Hydrogen in a spherical cavity with a screening cloud: hypervirial bounds

In atomic units, H = −½∇² − 1/r + 0.1875 − (1/1024)r² acts in the 3D continuum region r < 8, with ψ = 0 at r = 8. The terms after the first two are the potential of a uniform cloud of charge −1 that fills the ball. Use moments of the density to locate E, the second level with ℓ = 1, and its force on the wall at r = R = 8, meaning −∂E/∂R at fixed potential. Levels are counted within that sector.

Bounds, including intermediate ones, are rounded outwards (lower ones down, upper ones up). Gaps come from the printed numbers.

With r = 8x and e = 128E, u = r × (radial function) obeys −u″ + Qu = eu, where Q = 2/x² − 16/x + 24 − 8x². Let ∫u² dx = 1 and w = u′(1)². For g(0) = 0, the commutator with g∂ + ∂g gives ⟨Dg⟩ = g(1)w, where Dg = ½g‴ + 2(e − Q)g′ − Q′g. So
  g = x: w = 2e + 16⟨1/x⟩ − 48 + 32⟨x²⟩
  g = x²: w = 4e⟨x⟩ − 4⟨1/x⟩ + 48 − 96⟨x⟩ + 48⟨x³⟩
  g = x³: w = 6e⟨x²⟩ − 5 + 80⟨x⟩ − 144⟨x²⟩ + 64⟨x⁴⟩
  g = x⁴: w = 8e⟨x³⟩ + 112⟨x²⟩ − 192⟨x³⟩ + 80⟨x⁵⟩
  g = x⁵: w = 10e⟨x⁴⟩ + 14⟨x²⟩ + 144⟨x³⟩ − 240⟨x⁴⟩ + 96⟨x⁶⟩
  g = x⁶: w = 12e⟨x⁵⟩ + 40⟨x³⟩ + 176⟨x⁴⟩ − 288⟨x⁵⟩ + 112⟨x⁷⟩
  g = x⁷: w = 14e⟨x⁶⟩ + 81⟨x⁴⟩ + 208⟨x⁵⟩ − 336⟨x⁶⟩ + 128⟨x⁸⟩
  g = x⁸: w = 16e⟨x⁷⟩ + 140⟨x⁵⟩ + 240⟨x⁶⟩ − 384⟨x⁷⟩ + 144⟨x⁹⟩
If Dg > 0 inside and g(1) ≤ 0, the two sides have opposite signs, so no level has that e. Dg is linear in e, so checking two energies excludes all between. The windows below are placed knowing the levels, from local-energy bounds.

g = x + 2x² − 203x³ + 1065x⁴ − 2220x⁵ + 2267x⁶ − 1138x⁷ + 226x⁸ has g(1) = 0 and
  x·Dg = e(2x + 8x² − 1218x³ + 8520x⁴ − 22200x⁵ + 27204x⁶ − 15932x⁷ + 3616x⁸) + 8 + 1063x − 16432x² + 117464x³ − 433384x⁴ + 826622x⁵ − 772760x⁶ + 223488x⁷ + 167120x⁸ − 145664x⁹ + 32544x¹⁰.
At e = 17 that is 8 + 1097x − 16296x² + 96758x³ − 288544x⁴ + 449222x⁵ − 310292x⁶ − 47356x⁷ + 228592x⁸ − 145664x⁹ + 32544x¹⁰, which stays above 0.39 on 0 < x < 1, coming closest near x = 0.57.
At e = 23 that is 8 + 1109x − 16248x² + 89450x³ − 237424x⁴ + 316022x⁵ − 147068x⁶ − 142948x⁷ + 250288x⁸ − 145664x⁹ + 32544x¹⁰, which stays above 3.6 on 0 < x < 1, coming closest near x = 0.79.
This excludes 17 ≤ e ≤ 23.

g = x + 4x² − 178x³ + 941x⁴ − 2090x⁵ + 2317x⁶ − 1271x⁷ + 276x⁸ has g(1) = 0 and
  x·Dg = e(2x + 16x² − 1068x³ + 7528x⁴ − 20900x⁵ + 27804x⁶ − 17794x⁷ + 4416x⁸) + 1034x − 14624x² + 101796x³ − 388760x⁴ + 795049x⁵ − 817744x⁶ + 292656x⁷ + 153520x⁸ − 162688x⁹ + 39744x¹⁰.
At e = 27 that is 1088x − 14192x² + 72960x³ − 185504x⁴ + 230749x⁵ − 67036x⁶ − 187782x⁷ + 272752x⁸ − 162688x⁹ + 39744x¹⁰, which stays above 3.9x on 0 < x < 1, coming closest near x = 0.61.
At e = 29 that is 1092x − 14160x² + 70824x³ − 170448x⁴ + 188949x⁵ − 11428x⁶ − 223370x⁷ + 281584x⁸ − 162688x⁹ + 39744x¹⁰, which stays above x on 0 < x < 1, coming closest near x = 0.67.
This excludes 27 ≤ e ≤ 29.

Local-energy bounds show that the second level is the only one between e = 29 and 69, with the next Δ ≈ 54.5 higher. For each degree of g, linear programs extend chains of excluded windows inwards from those two values until the steps become small, each aimed part of the way to the known level and checked exactly. On what is left, any g with g(1) = 1 puts w between the extremes of Dg.
degree | new windows | e ≥ | e ≤ | gap/Δ | w ≥ | w ≤ | seconds
4 | 0 | 29 | 69 | 0.73 | – | – | 0.05
6 | 0 | 29 | 69 | 0.73 | – | – | 0.07
8 | 1 | 30 | 69 | 0.72 | – | – | 0.1
10 | 5 | 40 | 69 | 0.53 | – | – | 0.3
12 | 26 | 41.286 | 41.373 | 0.0016 | 87.18 | 87.37 | 1
14 | 1 | 41.286 | 41.370 | 0.0015 | 87.18 | 87.36 | 0.3
16 | 10 | 41.299 | 41.322 | 4.2e-4 | 87.213 | 87.260 | 0.8
The best of these give 0.32264 ≤ E ≤ 0.32283, and the force w/(2R³) = w/1024 lies between 0.085168 and 0.085215.

The eigenfunction has e ≈ 41.30, ⟨1/x⟩ ≈ 2.582, ⟨x⟩ ≈ 0.5383 and ⟨x²⟩ ≈ 0.3533 (uncertified), so the first relation reads w ≈ 82.60 + 41.31 − 48.00 + 11.31 ≈ 87.2.